Three electrons on a sphere around a monopole

Three electrons move on a continuous sphere of radius R = 3 bohr, pierced evenly by four flux quanta (all Landau levels, no Zeeman term). In units of R and ħ²/mR², and with kinetic momenta π, H = Σ½πᵢ² + ΣV over three pairs, with V = 3/r along the chord r. E is the lowest level with S = 1/2, L = 5.

Bounds are rounded outwards (lower ones down, upper ones up). Gaps come from the printed numbers.

Shells l = 2, 3, 4, 5, … have energies 1, 4, 8, 13, … This symmetry first occurs in the configuration (2)³, and has 1, 3, 4, 4, 2, 10, 5, … multiplets at kinetic energies 3, 6, 9, 10, 12, 13, 15, … So r ≤ 2 gives E ≥ 3 + 3 × 1.5 = 7.5.

In Legendre polynomials 1/r = ΣPₖ and r = 4/3 − (4/5)P₁ − (4/21)P₂ − (4/45)P₃ − (4/77)P₄ − … By exchange symmetry and angular momentum J, that state and the first of some other symmetries have these numbers of pairs.
pair | J | ⟨1/r⟩ = ⟨P₀⟩ + ⟨P₁⟩ + … | ⟨r⟩ | S = 1/2, L = 5 | S = 1/2, L = 4 | S = 3/2, L = 3 | S = 1/2, L = 3
(2)², antisymmetric | 1 | 1 − 5/9 + 1/7 + 0 − 1/189 = 110/189 | 520/297 | 0 | 0 | 3/5 | 6/5
(2)², antisymmetric | 3 | 1 + 0 − 8/49 − 5/196 − 1/1764 = 715/882 | 2210/1617 | 3/2 | 3/2 | 12/5 | 3/10
(2)², symmetric | 2 | 1 − 1/3 − 3/49 + 2/49 + 1/441 = 286/441 | 2600/1617 | 0 | 5/7 | 0 | 3/7
(2)², symmetric | 4 | 1 + 4/9 + 4/49 + 1/196 + 1/15876 ≈ 1.5312 | 0.96177 | 3/2 | 11/14 | 0 | 15/14
For S = 1/2, L = 5, first order is 3 + 3 × (1.2160 + 2.2968), so E ≤ 13.539. Bazley's V ≥ Π(ΠV⁻¹Π)⁻¹Π, with Π projecting on this configuration, puts 1/⟨r⟩ for ⟨1/r⟩, giving 3 + 3 × (1.0975 + 1.5596) ≈ 10.971, but the untouched levels start at 6, so only that much is proved.

Projecting V + c on all products under a kinetic cut leaves the others above cut − 3c. For example 1/(V + 10.2) ≈ 0.0779 − 0.0128P₁ − 0.00917P₂ − 0.00695P₃ − … Against Rayleigh–Ritz there, relative to the Coulomb shift 8.24:
cut | multiplets | c | lower | upper | gap | time
9 | 4 | 0 | 9.000 | 11.637 | 32% | 20 ms
13 | 14 | 0.5 | 11.127 | 11.324 | 2.4% | 40 ms
16 | 29 | 1.5 | 11.160 | 11.274 | 1.4% | 70 ms
22 | 68 | 3.5 | 11.183 | 11.253 | 0.85% | 0.19 s
30 | 138 | 6.2 | 11.196 | 11.241 | 0.55% | 0.34 s
42 | 280 | 10.2 | 11.204 | 11.235 | 0.38% | 2.6 s
At the last cut c = 0 would give 11.191. Altogether 11.204 ≤ E ≤ 11.235. In the trial state's main configurations, the projected (and trial) state has weight 0.680 (0.664) in (2)³, 0.284 (0.295) in (2)²(3), 0.018 (0.020) in (2)(3)², 0.011 (0.012) in (2)²(4) and 0.003 (0.004) in (2)(3)(4), and its pairs average P₁ ≈ −0.078 (−0.083), P₂ ≈ −0.125 (−0.128) and P₃ ≈ −0.010 (−0.011).

The same method encloses those other symmetries' lowest levels.
symmetry | first in | first order | lowest level | against E
S = 1/2, L = 4 | (2)³ | 3 + 3 × (1.2160 + 0.4632 + 1.2031) ≈ 11.647 | [10.306, 10.328] | 0.876 to 0.929 below
S = 3/2, L = 3 | (2)³ | 3 + 3 × (0.3492 + 1.9456) ≈ 9.884 | [9.5564, 9.5589] | 1.6451 to 1.6786 below
S = 1/2, L = 3 | (2)³ | 3 + 3 × (0.6984 + 0.2432 + 0.2779 + 1.6406) ≈ 11.580 | [10.173, 10.207] | 0.997 to 1.062 below